# Superexchange as a rigorous lower bound: the π electrons of the molecule C=CC(=O)Cl with its H6–C1–C2–C3 dihedral at 180°

The molecule C₃H₃ClO (SMILES C=CC(=O)Cl, with its heavy atoms numbered from the left), with its H6–C1–C2–C3 dihedral at 180°. Bond lengths in Å: C1–C2 1.33; C3–O 1.19. We keep 6 electrons in 5 atom-centred combinations of RHF/6-31G orbitals, and freeze the other 40. They are 1 = p(C1), 2 = p(C2), 3 = p(C3), 4 = p(O), 5 = p(Cl). Only the Coulomb integrals (pp|qq) are kept, and the mean field of the others is included in h.

H = Σ h_pq E_pq + ½ Σ (pq|rs) (E_pq E_rs − δ_qr E_ps), where E_pq = a†_p↑ a_q↑ + a†_p↓ a_q↓. It is defined by these rounded integrals, in millihartree, with h_pq = h_qp and (pq|rs) = (qp|rs) = (rs|pq). Any others are zero.
h11 = −1350, h22 = −1632, h33 = −1921, h44 = −1929, h55 = −1761, h12 = −149, h13 = 9, h14 = −6, h15 = 3, h23 = −125, h24 = 22, h34 = −179, h35 = −83, h45 = 12
(11|11) = 614, (11|22) = 332, (11|33) = 205, (11|44) = 176, (11|55) = 130, (22|22) = 627, (22|33) = 316, (22|44) = 209, (22|55) = 187, (33|33) = 663, (33|44) = 376, (33|55) = 269, (44|44) = 825, (44|55) = 194, (55|55) = 533

Proved bounds are rounded outwards, and the gaps between them come from the printed numbers. Means, estimates and other approximate numbers below are rounded one at a time, so a list of them can miss its exact total in the last digit, and one that shows as zero may just be small. The bounds and gains that are used to compare choices come from unrounded coefficients, so a proof with rounded ones can differ from them. Choices that are combined are tuned again together, so their gains do not simply add.

The aim is to bound the lowest energy E of 6 electrons from below, starting from the limit of weak hopping. Write n_p = E_pp, T_pq = E_pq + E_qp and S_p for the spin in orbital p, with numbers in place of subscripts, as in T12.

## Charges, spins and hops

H = D − 149 T12 + 9 T13 − 6 T14 + 3 T15 − 125 T23 + 22 T24 − 179 T34 − 83 T35 + 12 T45,
where D depends only on the occupations. It is Σ h_pp n_p, plus (pp|pp) for each doubly occupied orbital, plus (pp|qq) n_p n_q for each p < q.

Writing the occupations of orbitals 1 to 5 in a row, D is lowest for 11112, where it is −6647. If the hops t T_pq between two singly occupied orbitals lead to occupations that are higher by Δ and Δ′, second-order perturbation theory lowers their singlet by J ≈ 2t²/Δ + 2t²/Δ′. That is Anderson's superexchange, which is an estimate and not a bound.

| hop | t | rise in D | estimated J |
| --- | --- | --- | --- |
| T12 | −149 | 306 (to 20112), 271 (to 02112) | 308.9 |
| T13 | 9 | 518 (to 21012), 349 (to 01212) | 0.8 |
| T14 | −6 | 841 (to 21102), 246 (to 01122) | 0.4 |
| T15 | 3 | 555 (to 21111) | none |
| T23 | −125 | 396 (to 12012), 262 (to 10212) | 198.2 |
| T24 | 22 | 797 (to 12102), 237 (to 10122) | 5.3 |
| T34 | −179 | 581 (to 11202), 155 (to 11022) | 523.7 |
| T35 | −83 | 356 (to 11211) | none |
| T45 | 12 | 299 (to 11121) | none |

## A trial state

H is small enough to diagonalize numerically, so we use the ground state to choose the total spin and up to six ways to pair the spins. Start from a spin state Φ with the occupations 11112, creating the electrons in the order of their orbitals. A bracket [pq] means that the spins of p and q are ↑↓ − ↓↑. Then mix in the hops, with amplitudes that are tuned between 0 and twice the estimate −t/Δ, and rounded:
Φ = 10[12][34] − [13][24]
X = 0.3 E12 + 0.41 E21 − 0.03 E13 − 0.01 E15 + 0.17 E23 + 0.29 E32 − 0.19 E42 + 0.23 E34 + 0.59 E43 + 0.21 E35 − 0.08 E45
ψ = (1 + X + X²/2) Φ
Summing exactly over its determinants gives, for the main couplings and hops,
⟨S1·S2⟩ ≈ −0.55, ⟨S2·S3⟩ ≈ −0.04, ⟨S3·S4⟩ ≈ −0.48
⟨T12⟩ ≈ 1.55, ⟨T23⟩ ≈ 0.44, ⟨T34⟩ ≈ 1.57, ⟨T35⟩ ≈ 0.38
The hops contribute −602.49 to its energy and the rest of H −6506.36, both rounded up, so E ≤ −7108.8.

## Completing the square on each hop

When orbitals p and q hold two electrons, T_pq connects only their singlet |s⟩ to |20⟩ and |02⟩, each with the amplitude √2. For any α, α′ > 0 take the vectors x = α|20⟩ + √2 t|s⟩ and y = α′|02⟩ + √2 t|s⟩. The nonnegative operator xx†/α + yy†/α′ is then that part of t T_pq, plus α|20⟩⟨20| + α′|02⟩⟨02| + J|s⟩⟨s|. When they hold one or three electrons, T_pq has the eigenvalues ±1, so t T_pq + |t| ≥ 0. Altogether,
t T_pq ≥ −F(n_p, n_q) − J |s⟩⟨s|, with J = 2t²/α + 2t²/α′,
where F(2, 0) = α, F(0, 2) = α′, F = |t| when n_p + n_q is odd, and F = 0 otherwise. On singly occupied orbitals |s⟩⟨s| = ¼ − S_p·S_q.

A larger α gives a smaller J, but it is taken from the energy of the ionic occupations, which mustn't sink below the rest. So α can be about Δ, less |t| for each other hop that the transfer leaves with an odd number of electrons, plus the spin energy that the transfer destroys. Occupations with two transfers limit the sum of two α, and at a fixed sum, Σ t²/α is least with each α in proportion to |t|. These values were tuned numerically, and each J is rounded up. To allow for rounding, the tuning for a proof keeps 1.5 millihartree to spare on all the occupations but those of Φ.

| hop | Σ of the sizes of the other hops at its ends | α | α′ | J |
| --- | --- | --- | --- | --- |
| T12 | 165 | 454 | 352 | 224 |
| T13 | 545 | 185 | 150 | 2 |
| T14 | 374 | 16 | 9.8 | 11.9 |
| T15 | 259 | 34 | 1.8 | 10.6 |
| T23 | 442 | 216 | 279 | 256.7 |
| T24 | 471 | 367 | 130 | 10.1 |
| T34 | 257 | 674 | 352 | 277.2 |
| T35 | 328 | 953 | 46 | 314 |
| T45 | 293 | 155 | 14 | 22.5 |

A hop that has an odd number of electrons in 11112 itself would lose a whole |t| there. But its two values of F need only have a product of at least t², so move most of the cost to the other side:
T15: F(2, 1) = 9.9 and F(1, 2) = 1
T35: F(2, 1) = 266 and F(1, 2) = 25.9
T45: F(2, 1) = 43 and F(1, 2) = 3.4

Now H is at least D − Σ F plus spin terms. These are −J/4 for each hop whose orbitals are both singly occupied, and the Heisenberg model
224 S1·S2 + 2 S1·S3 + 11.9 S1·S4 + 10.6 S1·S5 + 256.7 S2·S3 + 10.1 S2·S4 + 277.2 S3·S4 + 314 S3·S5 + 22.5 S4·S5

## Bounding the spins

In 11112 only orbitals 1, 2, 3 and 4 have spins, so concentrate on the couplings among those, and bound each of the others by itself. Each S_p·S_q lies between −¾ and ¼, which gives about −586.4. But a spin can't satisfy all its couplings at once, so split the model into clusters and bound each whole. Three spins with the couplings a, b and c have their lowest doublet at −(a + b + c)/4 − ½ √(a² + b² + c² − ab − bc − ca), because adding (a + b + c)/4 leaves an operator whose square is constant on doublets. The formula for three spins also gives the lowest singlet of four spins, with a, b, c = J12 + J34, J13 + J24, J14 + J23 in terms of their couplings. Every level of four spins that isn't a singlet appears among the four states with one spin down.

- 224 S1·S2 + 2 S1·S3 + 11.9 S1·S4 + 256.7 S2·S3 + 10.1 S2·S4 + 277.2 S3·S4 has a, b, c = 501.2, 12.1, 268.6, so the lowest singlet is near −407.3, the lowest state with one spin down near −243.1 and the state with all spins up near 195.5. It is at least −407.4.

With −J/4 for each hop between lone spins, summed and rounded down, the spin terms in 11112 are at least −407.4 − 195.5 = −602.9.

## Checking the occupations

An empty or doubly occupied orbital has no spin, so it drops out of its clusters, and what is left of each is bounded in the same way, rounding down. What remains is a classical problem: to find the lowest total among the 45 ways to occupy the orbitals. The closest contenders are these.

| occupations | D − D(11112) | Σ F | spin terms, at least | total |
| --- | --- | --- | --- | --- |
| 11112 | 0 | 30.3 | −602.9 | −633.2 |
| 11022 | 155 | 561 | −224 | −630 |
| 11121 | 299 | 250 | −686.1 | −637.1 |
| 02022 | 348 | 977.6 | 0 | −629.6 |
| 20022 | 539 | 1167 | 0 | −628 |
| 20211 | 608 | 1215.9 | −22.6 | −630.5 |
| 20121 | 629 | 949.9 | −314 | −634.9 |
| 20202 | 809 | 1437 | 0 | −628 |
| 02202 | 930 | 1558.8 | 0 | −628.8 |
| 20220 | 1377 | 2005 | 0 | −628 |

The other 35 have totals of at least −616.5. Hence E ≥ −6647 − 637.1 = −7284.1.

The lower bound is at most 175.3 below the upper bound. Evaluating each nonnegative part in ψ shows where that slack lies.

| part | slack |
| --- | --- |
| the squares for T12 | 22.8 |
| the squares for T23 | 51.9 |
| the squares for T34 | 17.8 |
| the squares for T35 | 6.5 |
| the squares for the weaker hops | 35.1 |
| the bounds on the spin terms | 9.2 |
| occupations whose total isn't the lowest | 31.8 |
| rounding of the total and of the rows above | 0.2 |

## Letting α depend on the other orbitals

A transfer can cost much less once other electrons have moved, and a single α has to respect the cheapest case. The least rise in D for each of the main hops between lone spins, first from 11112 and then from any occupations with one electron at each of its ends, is: T12, 271 and 193; T13, 349 and 133; T14, 246 and −48; T23, 262 and −32; T24, 237 and 21; T34, 155 and 77.

The other orbitals' occupations commute with T_pq, so its squares may depend on them. When they differ from those in 11112, use other values β and β′ in place of α and α′. The singlet then costs 2t²/β + 2t²/β′, and any excess over J, rounded up, becomes F(1, 1).

With everything optimized again and nothing rounded, the bound would be about −7278.6 without any β. From there, using β for one hop would gain (computed, not proved): T12, 14.0; T13, 0.0; T14, 6.2; T23, 32.5; T24, 0.3; T34, 15.8. Doing it for all of these would gain 36.2. A hop can help with others though not alone, so start from all of them, and leave out each in turn, smallest gain first, if nine tenths of that total remains. Do it for T23 and T34.

| hop | α | α′ | J | β, β′ and F(1, 1) |
| --- | --- | --- | --- | --- |
| T12 | 412 | 374 | 226.5 | none |
| T13 | 194 | 130 | 2.1 | none |
| T14 | 19 | 8.4 | 12.4 | none |
| T15 | 37 | 3.2 | 6.2 | none |
| T23 | 547 | 481 | 122.1 | 185, 251, 171.4 |
| T24 | 296 | 155 | 9.6 | none |
| T34 | 775 | 294 | 300.7 | 708, 305, 0 |
| T35 | 1033 | 68 | 216 | none |
| T45 | 83 | 14 | 24.1 | none |

T15: F(2, 1) = 11 and F(1, 2) = 0.9
T35: F(2, 1) = 298 and F(1, 2) = 23.2
T45: F(2, 1) = 24 and F(1, 2) = 6

The clusters become
- 226.5 S1·S2 + 2.1 S1·S3 + 12.4 S1·S4 + 122.1 S2·S3 + 9.6 S2·S4 + 300.7 S3·S4 has a, b, c = 527.2, 11.7, 134.5, so the lowest singlet is near −401.5, the lowest state with one spin down near −188.3 and the state with all spins up near 168.4. It is at least −401.6.

With −J/4 for each hop between lone spins, summed and rounded down, the spin terms in 11112 are at least −401.6 − 168.4 = −570.

| occupations | D − D(11112) | Σ F | spin terms, at least | total |
| --- | --- | --- | --- | --- |
| 11112 | 0 | 30.1 | −570 | −600.1 |
| 11022 | 155 | 524.9 | −226.6 | −596.5 |
| 10212 | 262 | 846.9 | −12.4 | −597.3 |
| 02112 | 271 | 568.4 | −300.8 | −598.2 |
| 11121 | 299 | 402.4 | −495 | −598.4 |
| 20112 | 306 | 603.2 | −300.8 | −598 |
| 02022 | 348 | 943.6 | 0 | −595.6 |
| 12012 | 396 | 980.9 | −12.4 | −597.3 |
| 11202 | 581 | 951.9 | −226.6 | −597.5 |
| 20211 | 608 | 1179 | −24.2 | −595.2 |

The other 35 have totals of at least −595.2. Hence E ≥ −6647 − 600.1 = −7247.1.

The lower bound is at most 138.3 below the upper bound. Evaluating each nonnegative part in ψ shows where that slack lies.

| part | slack |
| --- | --- |
| the squares for T12 | 24.6 |
| the squares for T23 | 33.7 |
| the squares for T34 | 23.1 |
| the squares for T35 | 8.9 |
| the squares for the weaker hops | 37.2 |
| the bounds on the spin terms | 0.7 |
| occupations whose total isn't the lowest | 9.9 |
| rounding of the total and of the rows above | 0.2 |

## Result

So −7247.1 ≤ E ≤ −7108.8 is proved for this Hamiltonian. The window is 138.3 millihartree wide. Diagonalizing in floating point gives E ≈ −7134.7, which isn't part of the proof.

# The same method for 6 electrons in 5 orbitals of the molecule C=CC(=O)Cl with its H6–C1–C2–C3 dihedral at 110°

The molecule C₃H₃ClO (SMILES C=CC(=O)Cl, with its heavy atoms numbered from the left), turned about its C1–C2 bond so that the dihedral H6–C1–C2–C3 is 110° (from 180°). Bond lengths in Å: C1–C2 1.33; C3–O 1.19. We keep 6 electrons in 5 atom-centred combinations of RHF/6-31G orbitals, and freeze the other 40. They are 1 = p(C1), 2 = p(C2), 3 = p(C3), 4 = p(O), 5 = p(Cl). Only the Coulomb integrals (pp|qq) are kept, and the mean field of the others is included in h.

H = Σ h_pq E_pq + ½ Σ (pq|rs) (E_pq E_rs − δ_qr E_ps), where E_pq = a†_p↑ a_q↑ + a†_p↓ a_q↓. It is defined by these rounded integrals, in millihartree, with h_pq = h_qp and (pq|rs) = (qp|rs) = (rs|pq). Any others are zero.
h11 = −1341, h22 = −1637, h33 = −1928, h44 = −1936, h55 = −1761, h12 = −119, h13 = 4, h14 = −3, h15 = 2, h23 = −136, h24 = 24, h25 = 2, h34 = −180, h35 = −82, h45 = 12
(11|11) = 615, (11|22) = 330, (11|33) = 209, (11|44) = 181, (11|55) = 130, (22|22) = 623, (22|33) = 320, (22|44) = 211, (22|55) = 187, (33|33) = 662, (33|44) = 375, (33|55) = 268, (44|44) = 820, (44|55) = 194, (55|55) = 532

The aim is to bound the lowest energy E of 6 electrons from below, starting from the limit of weak hopping.

## Charges, spins and hops

H = D − 119 T12 + 4 T13 − 3 T14 + 2 T15 − 136 T23 + 24 T24 + 2 T25 − 180 T34 − 82 T35 + 12 T45,
where D depends only on the occupations. It is Σ h_pp n_p, plus (pp|pp) for each doubly occupied orbital, plus (pp|qq) n_p n_q for each p < q.

Writing the occupations of orbitals 1 to 5 in a row, D is lowest for 11112, where it is −6648.

| hop | t | rise in D | estimated J |
| --- | --- | --- | --- |
| T12 | −119 | 326 (to 20112), 252 (to 02112) | 199.3 |
| T13 | 4 | 533 (to 21012), 326 (to 01212) | 0.2 |
| T14 | −3 | 854 (to 21102), 219 (to 01122) | 0.1 |
| T15 | 2 | 574 (to 21111) | none |
| T23 | −136 | 389 (to 12012), 256 (to 10212) | 239.6 |
| T24 | 24 | 791 (to 12102), 230 (to 10122) | 6.5 |
| T25 | 2 | 484 (to 12111) | none |
| T34 | −180 | 580 (to 11202), 152 (to 11022) | 538.0 |
| T35 | −82 | 356 (to 11211) | none |
| T45 | 12 | 295 (to 11121) | none |

## A trial state

H is small enough to diagonalize numerically, so we use the ground state to choose the total spin and up to six ways to pair the spins. Start from a spin state Φ with the occupations 11112, creating the electrons in the order of their orbitals. A bracket [pq] means that the spins of p and q are ↑↓ − ↓↑. Then mix in the hops, with amplitudes that are tuned between 0 and twice the estimate −t/Δ, and rounded:
Φ = 10[12][34] − [13][24]
X = 0.24 E12 + 0.4 E21 − 0.02 E13 − 0.01 E15 + 0.2 E23 + 0.35 E32 − 0.21 E42 + 0.24 E34 + 0.6 E43 + 0.21 E35 − 0.08 E45
ψ = (1 + X + X²/2) Φ
Summing exactly over its determinants gives, for the main couplings and hops,
⟨S1·S2⟩ ≈ −0.55, ⟨S2·S3⟩ ≈ −0.05, ⟨S3·S4⟩ ≈ −0.46
⟨T12⟩ ≈ 1.44, ⟨T23⟩ ≈ 0.52, ⟨T34⟩ ≈ 1.58, ⟨T35⟩ ≈ 0.39
The hops contribute −563.6 to its energy and the rest of H −6512.3, both rounded up, so E ≤ −7075.9.

## Completing the square on each hop

These values were tuned numerically, and each J is rounded up.

| hop | Σ of the sizes of the other hops at its ends | α | α′ | J |
| --- | --- | --- | --- | --- |
| T12 | 171 | 373 | 272 | 180.1 |
| T13 | 522 | 181 | 109 | 0.5 |
| T14 | 341 | 8.9 | 4.9 | 5.7 |
| T15 | 222 | 22 | 1.3 | 6.6 |
| T23 | 411 | 240 | 330 | 266.3 |
| T24 | 452 | 420 | 196 | 8.7 |
| T25 | 375 | 138 | 2.3 | 3.6 |
| T34 | 261 | 688 | 348 | 280.4 |
| T35 | 336 | 928 | 48 | 294.7 |
| T45 | 293 | 136 | 14 | 22.7 |

A hop that has an odd number of electrons in 11112 itself would lose a whole |t| there. But its two values of F need only have a product of at least t², so move most of the cost to the other side:
T15: F(2, 1) = 7 and F(1, 2) = 0.6
T25: F(2, 1) = 160 and F(1, 2) = 0.1
T35: F(2, 1) = 278 and F(1, 2) = 24.2
T45: F(2, 1) = 40 and F(1, 2) = 3.6

Now H is at least D − Σ F plus spin terms. These are −J/4 for each hop whose orbitals are both singly occupied, and the Heisenberg model
180.1 S1·S2 + 0.5 S1·S3 + 5.7 S1·S4 + 6.6 S1·S5 + 266.3 S2·S3 + 8.7 S2·S4 + 3.6 S2·S5 + 280.4 S3·S4 + 294.7 S3·S5 + 22.7 S4·S5

## Bounding the spins

In 11112 only orbitals 1, 2, 3 and 4 have spins, so concentrate on the couplings among those, and bound each of the others by itself. Each S_p·S_q lies between −¾ and ¼, which gives about −556.3. But a spin can't satisfy all its couplings at once, so split the model into clusters and bound each whole.

- 180.1 S1·S2 + 0.5 S1·S3 + 5.7 S1·S4 + 266.3 S2·S3 + 8.7 S2·S4 + 280.4 S3·S4 has a, b, c = 460.5, 9.2, 272, so the lowest singlet is near −381.7, the lowest state with one spin down near −250.1 and the state with all spins up near 185.4. It is at least −381.8.

With −J/4 for each hop between lone spins, summed and rounded down, the spin terms in 11112 are at least −381.8 − 185.5 = −567.3.

## Checking the occupations

What remains is a classical problem: to find the lowest total among the 45 ways to occupy the orbitals. The closest contenders are these.

| occupations | D − D(11112) | Σ F | spin terms, at least | total |
| --- | --- | --- | --- | --- |
| 11112 | 0 | 28.5 | −567.3 | −595.8 |
| 11022 | 152 | 563.7 | −180.2 | −591.9 |
| 11121 | 295 | 247 | −646 | −598 |
| 02022 | 323 | 914.2 | 0 | −591.2 |
| 20022 | 559 | 1148.3 | 0 | −589.3 |
| 20211 | 628 | 1197 | −22.8 | −591.8 |
| 20202 | 825 | 1416.2 | 0 | −591.2 |
| 02202 | 913 | 1504.3 | 0 | −591.3 |
| 12201 | 1099 | 1684 | −6.7 | −591.7 |
| 20220 | 1395 | 1985 | 0 | −590 |

The other 35 have totals of at least −584.8. Hence E ≥ −6648 − 598 = −7246.

The lower bound is at most 170.1 below the upper bound.

| part | slack |
| --- | --- |
| the squares for T12 | 25.0 |
| the squares for T23 | 48.7 |
| the squares for T34 | 15.2 |
| the squares for T35 | 5.8 |
| the squares for the weaker hops | 31.6 |
| the bounds on the spin terms | 10.5 |
| occupations whose total isn't the lowest | 33.1 |
| rounding of the total and of the rows above | 0.2 |

## Letting α depend on the other orbitals

The least rise in D for each of the main hops between lone spins, first from 11112 and then from any occupations with one electron at each of its ends, is: T12, 252 and 171; T13, 326 and 122; T14, 219 and −66; T23, 256 and −29; T24, 230 and 26; T34, 152 and 71.

The other orbitals' occupations commute with T_pq, so its squares may depend on them. When they differ from those in 11112, use other values β and β′ in place of α and α′.

With everything optimized again and nothing rounded, the bound would be about −7241.9 without any β. From there, using β for one hop would gain (computed, not proved): T12, 18.0; T13, 0.0; T14, 3.3; T23, 38.0; T24, 0.2; T34, 20.5. Doing it for all of these would gain 41.7. A hop can help with others though not alone, so start from all of them, and leave out each in turn, smallest gain first, if nine tenths of that total remains. Do it for T23.

| hop | α | α′ | J | β, β′ and F(1, 1) |
| --- | --- | --- | --- | --- |
| T12 | 375 | 302 | 169.4 | none |
| T13 | 193 | 72 | 0.7 | none |
| T14 | 7.4 | 4.6 | 6.4 | none |
| T15 | 25 | 2.4 | 3.7 | none |
| T23 | 528 | 467 | 149.3 | 198, 249, 186.1 |
| T24 | 347 | 171 | 10.1 | none |
| T25 | 235 | 3.2 | 2.6 | none |
| T34 | 731 | 295 | 308.4 | none |
| T35 | 1056 | 75 | 192.1 | none |
| T45 | 71 | 12 | 28.1 | none |

T15: F(2, 1) = 8.5 and F(1, 2) = 0.5
T25: F(2, 1) = 119 and F(1, 2) = 0.1
T35: F(2, 1) = 314 and F(1, 2) = 21.5
T45: F(2, 1) = 21 and F(1, 2) = 6.9

The clusters become
- 169.4 S1·S2 + 0.7 S1·S3 + 6.4 S1·S4 + 149.3 S2·S3 + 10.1 S2·S4 + 308.4 S3·S4 has a, b, c = 477.8, 10.8, 155.7, so the lowest singlet is near −368.1, the lowest state with one spin down near −210.2 and the state with all spins up near 161.1. It is at least −368.1.

With −J/4 for each hop between lone spins, summed and rounded down, the spin terms in 11112 are at least −368.1 − 161.1 = −529.2.

| occupations | D − D(11112) | Σ F | spin terms, at least | total |
| --- | --- | --- | --- | --- |
| 11112 | 0 | 29 | −529.2 | −558.2 |
| 11022 | 152 | 537.6 | −169.5 | −555.1 |
| 02112 | 252 | 499.8 | −308.4 | −556.2 |
| 10212 | 256 | 804.6 | −6.4 | −555 |
| 11121 | 295 | 414.1 | −438.1 | −557.2 |
| 02022 | 323 | 877 | 0 | −554 |
| 20112 | 326 | 573.6 | −308.4 | −556 |
| 12012 | 389 | 937.4 | −6.4 | −554.8 |
| 20211 | 628 | 1155.5 | −28.2 | −555.7 |
| 12201 | 1099 | 1649 | −3.8 | −553.8 |

The other 35 have totals of at least −553.4. Hence E ≥ −6648 − 558.2 = −7206.2.

The lower bound is at most 130.3 below the upper bound.

| part | slack |
| --- | --- |
| the squares for T12 | 21.3 |
| the squares for T23 | 32.9 |
| the squares for T34 | 21.9 |
| the squares for T35 | 9.4 |
| the squares for the weaker hops | 31.5 |
| the bounds on the spin terms | 1.4 |
| occupations whose total isn't the lowest | 11.8 |
| rounding of the total and of the rows above | 0.1 |

## Result

So −7206.2 ≤ E ≤ −7075.9 is proved for this Hamiltonian. The window is 130.3 millihartree wide. Diagonalizing in floating point gives E ≈ −7099.7, which isn't part of the proof.

# The same method for 6 electrons in 5 orbitals of the molecule C=CC(=O)Cl with its H6–C1–C2–C3 dihedral at 92°

The molecule C₃H₃ClO (SMILES C=CC(=O)Cl, with its heavy atoms numbered from the left), turned about its C1–C2 bond so that the dihedral H6–C1–C2–C3 is 92° (from 180°). Bond lengths in Å: C1–C2 1.33; C2–C3 1.46; C3–O 1.19. We keep 6 electrons in 5 atom-centred combinations of RHF/6-31G orbitals, and freeze the other 40. They are 1 = p(C1), 2 = p(C2), 3 = p(C3), 4 = p(O), 5 = p(Cl). Only the Coulomb integrals (pp|qq) are kept, and the mean field of the others is included in h.

H = Σ h_pq E_pq + ½ Σ (pq|rs) (E_pq E_rs − δ_qr E_ps), where E_pq = a†_p↑ a_q↑ + a†_p↓ a_q↓. It is defined by these rounded integrals, in millihartree, with h_pq = h_qp and (pq|rs) = (qp|rs) = (rs|pq). Any others are zero.
h11 = −1316, h22 = −1644, h33 = −1940, h44 = −1949, h55 = −1765, h12 = −74, h13 = 1, h14 = −3, h23 = −140, h24 = 26, h25 = 3, h34 = −181, h35 = −83, h45 = 12
(11|11) = 610, (11|22) = 328, (11|33) = 212, (11|44) = 183, (11|55) = 131, (22|22) = 606, (22|33) = 320, (22|44) = 211, (22|55) = 186, (33|33) = 660, (33|44) = 373, (33|55) = 267, (44|44) = 815, (44|55) = 194, (55|55) = 532

The aim is to bound the lowest energy E of 6 electrons from below, starting from the limit of weak hopping.

## Charges, spins and hops

H = D − 74 T12 + T13 − 3 T14 − 140 T23 + 26 T24 + 3 T25 − 181 T34 − 83 T35 + 12 T45,
where D depends only on the occupations. It is Σ h_pp n_p, plus (pp|pp) for each doubly occupied orbital, plus (pp|qq) n_p n_q for each p < q.

Writing the occupations of orbitals 1 to 5 in a row, D is lowest for 11112, where it is −6664.

| hop | t | rise in D | estimated J |
| --- | --- | --- | --- |
| T12 | −74 | 364 (to 20112), 196 (to 02112) | 86.0 |
| T13 | 1 | 568 (to 21012), 278 (to 01212) | 0.0 |
| T14 | −3 | 890 (to 21102), 169 (to 01122) | 0.1 |
| T23 | −140 | 374 (to 12012), 252 (to 10212) | 260.4 |
| T24 | 26 | 776 (to 12102), 223 (to 10122) | 7.8 |
| T25 | 3 | 462 (to 12111) | none |
| T34 | −181 | 580 (to 11202), 149 (to 11022) | 552.7 |
| T35 | −83 | 347 (to 11211) | none |
| T45 | 12 | 282 (to 11121) | none |

## A trial state

H is small enough to diagonalize numerically, so we use the ground state to choose the total spin and up to six ways to pair the spins. Start from a spin state Φ with the occupations 11112, creating the electrons in the order of their orbitals. A bracket [pq] means that the spins of p and q are ↑↓ − ↓↑. Then mix in the hops, with amplitudes that are tuned between 0 and twice the estimate −t/Δ, and rounded:
Φ = 5[12][34] − [13][24]
X = 0.15 E12 + 0.36 E21 + 0.23 E23 + 0.4 E32 − 0.23 E42 + 0.25 E34 + 0.62 E43 + 0.22 E35 − 0.09 E45
ψ = (1 + X + X²/2) Φ
Summing exactly over its determinants gives, for the main couplings and hops,
⟨S1·S2⟩ ≈ −0.55, ⟨S2·S3⟩ ≈ −0.10, ⟨S3·S4⟩ ≈ −0.43
⟨T12⟩ ≈ 1.20, ⟨T23⟩ ≈ 0.67, ⟨T34⟩ ≈ 1.55, ⟨T35⟩ ≈ 0.41
The hops contribute −503.9 to its energy and the rest of H −6541.2, both rounded up, so E ≤ −7045.1.

## Completing the square on each hop

These values were tuned numerically, and each J is rounded up.

| hop | Σ of the sizes of the other hops at its ends | α | α′ | J |
| --- | --- | --- | --- | --- |
| T12 | 173 | 245 | 153 | 116.3 |
| T13 | 481 | 46 | 46 | 0.1 |
| T14 | 294 | 9.9 | 4.8 | 5.6 |
| T23 | 368 | 244 | 391 | 261 |
| T24 | 413 | 312 | 165 | 12.6 |
| T25 | 335 | 236 | 4.3 | 4.3 |
| T34 | 265 | 731 | 340 | 282.4 |
| T35 | 337 | 1024 | 55 | 264 |
| T45 | 296 | 116 | 13 | 24.7 |

A hop that has an odd number of electrons in 11112 itself would lose a whole |t| there. But its two values of F need only have a product of at least t², so move most of the cost to the other side:
T25: F(2, 1) = 159 and F(1, 2) = 0.1
T35: F(2, 1) = 316 and F(1, 2) = 21.9
T45: F(2, 1) = 36 and F(1, 2) = 4

Now H is at least D − Σ F plus spin terms. These are −J/4 for each hop whose orbitals are both singly occupied, and the Heisenberg model
116.3 S1·S2 + 0.1 S1·S3 + 5.6 S1·S4 + 261 S2·S3 + 12.6 S2·S4 + 4.3 S2·S5 + 282.4 S3·S4 + 264 S3·S5 + 24.7 S4·S5

## Bounding the spins

In 11112 only orbitals 1, 2, 3 and 4 have spins, so concentrate on the couplings among those, and bound each of the others by itself. Each S_p·S_q lies between −¾ and ¼, which gives about −508.5. But a spin can't satisfy all its couplings at once, so split the model into clusters and bound each whole.

- 116.3 S1·S2 + 0.1 S1·S3 + 5.6 S1·S4 + 261 S2·S3 + 12.6 S2·S4 + 282.4 S3·S4 has a, b, c = 398.7, 12.7, 266.6, so the lowest singlet is near −339.4, the lowest state with one spin down near −251.1 and the state with all spins up near 169.5. It is at least −339.4.

With −J/4 for each hop between lone spins, summed and rounded down, the spin terms in 11112 are at least −339.4 − 169.5 = −508.9.

## Checking the occupations

What remains is a classical problem: to find the lowest total among the 45 ways to occupy the orbitals. The closest contenders are these.

| occupations | D − D(11112) | Σ F | spin terms, at least | total |
| --- | --- | --- | --- | --- |
| 11112 | 0 | 26 | −508.9 | −534.9 |
| 11022 | 149 | 565.1 | −116.4 | −532.5 |
| 02022 | 265 | 796.8 | 0 | −531.8 |
| 11121 | 282 | 246 | −570.4 | −534.4 |
| 12111 | 462 | 399 | −572.7 | −509.7 |
| 20211 | 658 | 1165 | −24.8 | −531.8 |
| 20202 | 864 | 1394.2 | 0 | −530.2 |
| 12201 | 1078 | 1608 | 0 | −530 |
| 20220 | 1411 | 1941 | 0 | −530 |

The other 36 have totals of at least −487.8. Hence E ≥ −6664 − 534.9 = −7198.9.

The lower bound is at most 153.8 below the upper bound.

| part | slack |
| --- | --- |
| the squares for T12 | 27.5 |
| the squares for T23 | 45.8 |
| the squares for T34 | 11.6 |
| the squares for T35 | 4.5 |
| the squares for the weaker hops | 23.9 |
| the bounds on the spin terms | 6.9 |
| occupations whose total isn't the lowest | 33.5 |
| rounding of the total and of the rows above | 0.1 |

## Letting α depend on the other orbitals

The least rise in D for each of the main hops between lone spins, first from 11112 and then from any occupations with one electron at each of its ends, is: T12, 196 and 116; T13, 278 and 80; T14, 169 and −109; T23, 252 and −26; T24, 223 and 25; T34, 149 and 69.

The other orbitals' occupations commute with T_pq, so its squares may depend on them. When they differ from those in 11112, use other values β and β′ in place of α and α′.

With everything optimized again and nothing rounded, the bound would be about −7197.4 without any β. From there, using β for one hop would gain (computed, not proved): T12, 19.1; T13, 0.0; T14, 3.5; T23, 36.2; T24, 0.2; T34, 21.5. Doing it for all of these would gain 42.0. A hop can help with others though not alone, so start from all of them, and leave out each in turn, smallest gain first, if nine tenths of that total remains. Do it for T23 and T34.

| hop | α | α′ | J | β, β′ and F(1, 1) |
| --- | --- | --- | --- | --- |
| T12 | 326 | 165 | 100 | none |
| T13 | 58 | 58 | 0.1 | none |
| T14 | 13 | 5.4 | 4.8 | none |
| T23 | 499 | 444 | 166.9 | 223, 305, 137.5 |
| T24 | 372 | 149 | 12.8 | none |
| T25 | 347 | 7.2 | 2.6 | none |
| T34 | 788 | 297 | 303.8 | 689, 288, 18.9 |
| T35 | 1043 | 74 | 199.4 | none |
| T45 | 78 | 14 | 24.3 | none |

T25: F(2, 1) = 136 and F(1, 2) = 0.1
T35: F(2, 1) = 282 and F(1, 2) = 24.5
T45: F(2, 1) = 22 and F(1, 2) = 6.6

The clusters become
- 100 S1·S2 + 0.1 S1·S3 + 4.8 S1·S4 + 166.9 S2·S3 + 12.8 S2·S4 + 303.8 S3·S4 has a, b, c = 403.8, 12.9, 171.7, so the lowest singlet is near −317.4, the lowest state with one spin down near −225.2 and the state with all spins up near 147.1. It is at least −317.4.

With −J/4 for each hop between lone spins, summed and rounded down, the spin terms in 11112 are at least −317.4 − 147.1 = −464.5.

| occupations | D − D(11112) | Σ F | spin terms, at least | total |
| --- | --- | --- | --- | --- |
| 11112 | 0 | 31.2 | −464.5 | −495.7 |
| 11022 | 149 | 541.1 | −100 | −492.1 |
| 02112 | 196 | 385 | −303.9 | −492.9 |
| 10212 | 252 | 739.8 | −4.8 | −492.6 |
| 11121 | 282 | 369.5 | −408.4 | −495.9 |
| 20112 | 364 | 553.2 | −303.9 | −493.1 |
| 12012 | 374 | 861.6 | −4.8 | −492.4 |
| 11202 | 580 | 972.1 | −100 | −492.1 |
| 20211 | 658 | 1126 | −24.4 | −492.4 |
| 12201 | 1078 | 1569 | 0 | −491 |

The other 35 have totals of at least −490.4. Hence E ≥ −6664 − 495.9 = −7159.9.

The lower bound is at most 114.8 below the upper bound.

| part | slack |
| --- | --- |
| the squares for T12 | 18.5 |
| the squares for T23 | 30.4 |
| the squares for T34 | 16.3 |
| the squares for T35 | 8.6 |
| the squares for the weaker hops | 25.4 |
| the bounds on the spin terms | 1.7 |
| occupations whose total isn't the lowest | 13.9 |

## Result

So −7159.9 ≤ E ≤ −7045.1 is proved for this Hamiltonian. The window is 114.8 millihartree wide. Diagonalizing in floating point gives E ≈ −7064.2, which isn't part of the proof.